H in an anisotropic trap: a lower bound from the local energy, built term by term

An electron moves at distance r from a charge 1 fixed at the origin, and at distance ρ from the z axis. A harmonic trap centred on the origin has frequency 3 along z and 0.8 across. E is the ground-state energy. In atomic units
  H = −∇²/2 + V, with V = −1/r + 8ρ²/25 + 9z²/2.
A large variational calculation gives E ≈ 0.84429 (computed). The task is to prove a lower bound without a basis set.

The configurations are 0 ≤ ρ ≤ r, and V = −1/r + 9r²/2 − 209ρ²/50. The lowest state is unique and has no nodes, so it is a function of r and ρ. With Δ = ∇²,
  |∇r|² = 1, |∇ρ|² = 1, ∇r·∇ρ = ρ/r, Δr = 2/r, Δρ = 1/ρ.

The local energy of φ = exp(−S) is
  W = Hφ/φ = V + ΔS/2 − |∇S|²/2.
For any state ψ of this form, integration by parts gives ⟨ψ|H − W|ψ⟩ = ∫|∇ψ − ψ∇φ/φ|²/2 ≥ 0, so E ≥ inf W (Barta's inequality). Here S must be finite inside the region. It may have cusps, but no kink across a surface, which would add a delta function to W. W is concave in the coefficients of S, so optimizing them is a convex problem with one constraint for each configuration, and only a few constraints are active. Adding a multiple of f to S changes W at the rate Δf/2 − ∇S·∇f. It can raise the best bound by at most its coefficient times the sum of these rates, weighted by the active constraints' Lagrange multipliers. Limits are for ε → 0⁺. Where W diverges, the constraint is that its leading coefficient is not negative, and the rates are those of that coefficient. The rates use the printed coefficients. Multipliers and optimized values are only computed. The multipliers add up to 1, apart from those where W diverges, and negligible ones are left out. “Proved” means that W ≥ the bound, with its denominators cleared, was verified rigorously for all configurations by Bernstein subdivision. Proved bounds are rounded down, and the gaps and their percentages come from the bounds and E as printed.

Start with S = αr, for which
  W = (α − 1)/r − α²/2 + 9r²/2 − 209ρ²/50.
With α = 1.3, E ≥ −0.27 is proved, which leaves a gap of 1.1 to the computed E.
At the optimum, the active constraint is:
  (1) r = 0.77, ρ = 0.77 (perpendicular to the axis): multiplier 1
Constraint (1) lies on r = ρ, where
  W = (α − 1)/ρ − α²/2 + 8ρ²/25.

Each new term comes from a scan of simple ones, with constants sized from the variational wave function. Every candidate in turn is added, with all the coefficients roughly optimized, and one is picked by how much of the gap it closes, with a penalty for a long Δf. The other candidates shown are sampled afterwards, favouring those that gain, but leaving out any that beat it or nearly tie. Pairs of the candidates shown are tried too, though some may be skipped. A pair is kept only if it looks clearly better than those tried that include the term picked and have no tiny coefficient. The search also tries dropping a term that it added earlier, or changing any constant in it. These tries are reported only when they are adopted.

Round 1. About 60 candidates are tried for a term βf, including these:
  f = ln(0.5 + r² − ρ²), Δf = 2/(0.5 + r² − ρ²) − 4r²/(0.5 + r² − ρ²)² + 4ρ²/(0.5 + r² − ρ²)².
  f = ρ⁴/r², Δf = 16ρ²/r² − 14ρ⁴/r⁴.
  f = ρ³/(2 + r), Δf = 9ρ/(2 + r) − 8ρ³/(r(2 + r)²) + 2ρ³/(2 + r)³.
  f = r(r² − ρ²)/(0.3 + r), Δf = 8r/(0.3 + r) − 6ρ²/(r(0.3 + r)) − 8r²/(0.3 + r)² + 8ρ²/(0.3 + r)² + 2r³/(0.3 + r)³ − 2rρ²/(0.3 + r)³.
  f = ρ, Δf = 1/ρ. It makes εW → β/2 at r = 0.5 + ε, ρ = ε, so β ≥ 0.
  f = r/(2 + ρ²), Δf = 2/(r(2 + ρ²)) − 4r/(2 + ρ²)² − 4ρ²/(r(2 + ρ²)²) + 8rρ²/(2 + ρ²)³.
  f = (r² − ρ²)/(2 + r)², Δf = 2/(2 + r)² − 12r/(2 + r)³ + 12ρ²/(r(2 + r)³) + 6r²/(2 + r)⁴ − 6ρ²/(2 + r)⁴.
With all the coefficients optimized again:
  f | rate at (1) | best β | bound
  ln(0.5 + r² − ρ²) | 2 | 0.32 | 0.26
  ρ⁴/r² | −1.0 | −0.23 | −0.04
  ρ³/(2 + r) | 0.21 | 0.37 | −0.19
  r(r² − ρ²)/(0.3 + r) | 0.72 | 1.2 | 0.56
  ρ | −0.65 | no gain (meaning under about 1% of what is left to gain)
  r/(2 + ρ²) | −0.12 | −0.78 | −0.18
  (r² − ρ²)/(2 + r)² | 0.13 | 3.4 | 0.13
Keep r(r² − ρ²)/(0.3 + r), so that S = αr + βr(r² − ρ²)/(0.3 + r).
With β = 1.2 and α = 1.27, E ≥ 0.55 is proved, which leaves a gap of 0.29.
At the optimum, the active constraints are:
  (1) r = 0.59, ρ = 0.59 (perpendicular to the axis): multiplier 0.8
  (2) r = 0.8, ρ = 0 (along the axis): multiplier 0.2
Constraint (2) lies on ρ = 0, where
  W = (α − 1)/r + 9r²/2 + 4βr/(0.3 + r) − 4βr²/(0.3 + r)² + βr³/(0.3 + r)³ − (α + 3βr²/(0.3 + r) − βr³/(0.3 + r)²)²/2.

Round 2. About 60 candidates are tried for a term γf, including these:
  f = ln(0.2 + r² − ρ²), Δf = 2/(0.2 + r² − ρ²) − 4r²/(0.2 + r² − ρ²)² + 4ρ²/(0.2 + r² − ρ²)².
  f = ρ⁴/(2 + r)³, Δf = 16ρ²/(2 + r)³ − 30ρ⁴/(r(2 + r)⁴) + 12ρ⁴/(2 + r)⁵.
  f = r²/(0.3 + r²), Δf = 6/(0.3 + r²) − 14r²/(0.3 + r²)² + 8r⁴/(0.3 + r²)³.
  f = (r² − ρ²)²/(0.3 + r)², Δf = 400(27r + 30r² + 150ρ² − 50r³ + 350rρ²)(r² − ρ²)/(r(3 + 10r)⁴).
  f = ρ²/r, Δf = 4/r − 4ρ²/r³.
  f = r²ρ²/(0.3 + r²), Δf = 4r²/(0.3 + r²) + 14ρ²/(0.3 + r²) − 22r²ρ²/(0.3 + r²)² + 8r⁴ρ²/(0.3 + r²)³.
  f = ρ⁴/r³, Δf = 16ρ²/r³ − 18ρ⁴/r⁵.
With all the coefficients optimized again:
  f | rates at (1), (2) | weighted sum | best γ | bound
  ln(0.2 + r² − ρ²) | 5, −6.1 | 2.8 | 0.012 | 0.580
  ρ⁴/(2 + r)³ | 0.048, 0 | 0.038 | 2.6 | 0.648
  r²/(0.3 + r²) | −0.46, −1.5 | −0.67 | −0.19 | 0.651
  (r² − ρ²)²/(0.3 + r)² | 0, −2.9 | −0.58 | −0.074 | 0.595
  ρ²/r | −1.3, 2.5 | −0.54 | −0.031 | 0.566
  r²ρ²/(0.3 + r²) | 1.1, 1.4 | 1.2 | 0.20 | 0.751
  ρ⁴/r³ | −3.0, 0 | −2.4 | −0.014 | 0.587
Keep r²ρ²/(0.3 + r²), so that S = αr + βr(r² − ρ²)/(0.3 + r) + γr²ρ²/(0.3 + r²).
With γ = 0.2, β = 1.3 and α = 1.146, E ≥ 0.75 is proved, which leaves a gap of 0.094.
At the optimum, the active constraints are:
  (1) r = 1.03, ρ = 1.03 (perpendicular to the axis): multiplier 0.6
  (2) r = 0.25, ρ = 0.25 (perpendicular to the axis): multiplier 0.24
  (3) r = 0.9, ρ = 0 (along the axis): multiplier 0.16

Round 3. About 60 candidates are tried for a term δf, including these:
  f = ρ³/(1 + r), Δf = 9ρ/(1 + r) − 8ρ³/(r(1 + r)²) + 2ρ³/(1 + r)³.
  f = ρ³/(0.3 + r), Δf = 9ρ/(0.3 + r) − 8ρ³/(r(0.3 + r)²) + 2ρ³/(0.3 + r)³.
  f = ρ²/r.
  f = ρ⁴/r³.
  f = ln(2 + r²), Δf = 6/(2 + r²) − 4r²/(2 + r²)².
With all the coefficients optimized again:
  f | rates at (1), (2), (3) | weighted sum | best δ | bound
  ρ³/(1 + r) | −0.62, 0.58, 0 | −0.23 | −0.092 | 0.764
  ρ³/(0.3 + r) | −1.2, 0.97, 0 | −0.49 | −0.063 | 0.770
  ρ²/r | −1.5, −1.2, 2.2 | −0.84 | −0.036 | 0.771
  ρ⁴/r³ | −2.5, −5.2, 0 | −2.7 | −0.016 | 0.789
  ln(2 + r²) | −0.28, 1.1, −1.1 | −0.08 | −0.37 | 0.773
Keep ρ⁴/r³, so that S = αr + βr(r² − ρ²)/(0.3 + r) + γr²ρ²/(0.3 + r²) + δρ⁴/r³.
With δ = −0.016, γ = 0.21, β = 1.3 and α = 1.135, E ≥ 0.788 is proved, which leaves a gap of 0.056.
At the optimum, the active constraints are:
  (1) r = 1.1, ρ = 1.1 (perpendicular to the axis): multiplier 0.44
  (2) r = 0.79, ρ = 0.54 (at 43° to the axis): multiplier 0.27
  (3) r = 0.238, ρ = 0.212 (at 63° to the axis): multiplier 0.22
  (4) r = 0.86, ρ = 0 (along the axis): multiplier 0.07

Round 4. About 60 candidates are tried for a term ηf, including these:
  f = ρ²/(2 + r)², Δf = 4/(2 + r)² − 12ρ²/(r(2 + r)³) + 6ρ²/(2 + r)⁴.
  f = r(r² − ρ²)/(2 + r), Δf = 8r/(2 + r) − 6ρ²/(r(2 + r)) − 8r²/(2 + r)² + 8ρ²/(2 + r)² + 2r³/(2 + r)³ − 2rρ²/(2 + r)³.
  f = ρ⁴/(r³(2 + r)), Δf = 16ρ²/(r³(2 + r)) − 18ρ⁴/(r⁵(2 + r)) − 4ρ⁴/(r⁴(2 + r)²) + 2ρ⁴/(r³(2 + r)³).
  f = ln(0.2 + r² − ρ²).
  f = (r² − ρ²)/(2 + r)².
  f = (r² − ρ²)²/(0.3 + r)².
  f = r²/(0.3 + r²).
With all the coefficients optimized again:
  f | rates at (1), (2), (3), (4) | weighted sum | best η | bound
  ρ²/(2 + r)² | −0.205, 0.0871, 0.226, 0.245 | 0.00019 | no gain
  r(r² − ρ²)/(2 + r) | 0.35, −0.27, 0.14, −1.2 | 0.028 | 0.15 | 0.791
  ρ⁴/(r³(2 + r)) | −0.79, 0.85, 0.81, 0 | 0.060 | no gain
  ln(0.2 + r² − ρ²) | 5, −4.9, 3.5, −6.1 | 1.2 | 0.0023 | 0.791
  (r² − ρ²)/(2 + r)² | 0.104, −0.205, 0.149, −0.507 | −0.012 | −0.14 | 0.789
  (r² − ρ²)²/(0.3 + r)² | 0, −0.10, 0.20, −3.4 | −0.22 | −0.0099 | 0.790
  r²/(0.3 + r²) | −0.48, −1.1, 4.2, −1.4 | 0.32 | 0.060 | 0.803
Keep r²/(0.3 + r²), so that S = αr + βr(r² − ρ²)/(0.3 + r) + γr²ρ²/(0.3 + r²) + δρ⁴/r³ + ηr²/(0.3 + r²).
With η = 0.06, δ = −0.012, γ = 0.246, β = 1.34 and α = 1.041, E ≥ 0.802 is proved, which leaves a gap of 0.042.
At the optimum, the active constraints are:
  (1) r = 1.06, ρ = 1.06 (perpendicular to the axis): multiplier 0.47
  (2) r = 0.7, ρ = 0.5 (at 46° to the axis): multiplier 0.32
  (3) r = 0.8, ρ = 0 (along the axis): multiplier 0.11
  (4) r = 0.136, ρ = 0.122 (at 64° to the axis): multiplier 0.1

Round 5. About 60 candidates are tried for a term ζf, including these:
  f = ln(2 + ρ), Δf = 1/(ρ(2 + ρ)) − 1/(2 + ρ)². It makes εW → ζ/4 at r = 0.5 + ε, ρ = ε, so ζ ≥ 0.
  f = (r² − ρ²)/(1 + r), Δf = 2/(1 + r) − 6r/(1 + r)² + 6ρ²/(r(1 + r)²) + 2r²/(1 + r)³ − 2ρ²/(1 + r)³.
  f = ln(0.3 + r²), Δf = 6/(0.3 + r²) − 4r²/(0.3 + r²)².
  f = (r² − ρ²)/(2 + r), Δf = 2/(2 + r) − 6r/(2 + r)² + 6ρ²/(r(2 + r)²) + 2r²/(2 + r)³ − 2ρ²/(2 + r)³.
  f = ln(0.05 + r² − ρ²), Δf = 2/(0.05 + r² − ρ²) − 4r²/(0.05 + r² − ρ²)² + 4ρ²/(0.05 + r² − ρ²)².
With all the coefficients optimized again:
  f | rates at (1), (2), (3), (4) | weighted sum | best ζ | bound
  ln(2 + ρ) | −0.40, −0.085, +∞, 1.4 | +∞ | no gain
  (r² − ρ²)/(1 + r) | 0.49, −0.58, −2.0, 0.77 | −0.098 | −0.059 | 0.805
  ln(0.3 + r²) | −1.3, −1.3, −3.1, 8.1 | −0.56 | −0.031 | 0.813
  (r² − ρ²)/(2 + r) | 0.33, −0.34, −1.3, 0.42 | −0.055 | −0.12 | 0.806
  ln(0.05 + r² − ρ²) | 20, −8.3, −7.8, 15 | 7.4 | 0.00038 | 0.804
Keep ln(0.3 + r²), so that S = αr + βr(r² − ρ²)/(0.3 + r) + γr²ρ²/(0.3 + r²) + δρ⁴/r³ + ηr²/(0.3 + r²) + ζ ln(0.3 + r²).
With ζ = −0.03, η = 0.1, δ = −0.01, γ = 0.273, β = 1.369 and α = 1.033, E ≥ 0.811 is proved, which leaves a gap of 0.033.

In all, S = 1.033r + 1.369r(r² − ρ²)/(0.3 + r) + 0.273r²ρ²/(0.3 + r²) − 0.01ρ⁴/r³ + 0.1r²/(0.3 + r²) − 0.03 ln(0.3 + r²)
gives E ≥ 0.811. The gap is 3.0% of the first one. Optimized, all the terms give 0.813, and leaving out one that was added earlier would give:
  without r(r² − ρ²)/(0.3 + r): 0.12
  without r²ρ²/(0.3 + r²): 0.696
  without ρ⁴/r³: 0.794
  without r²/(0.3 + r²): 0.789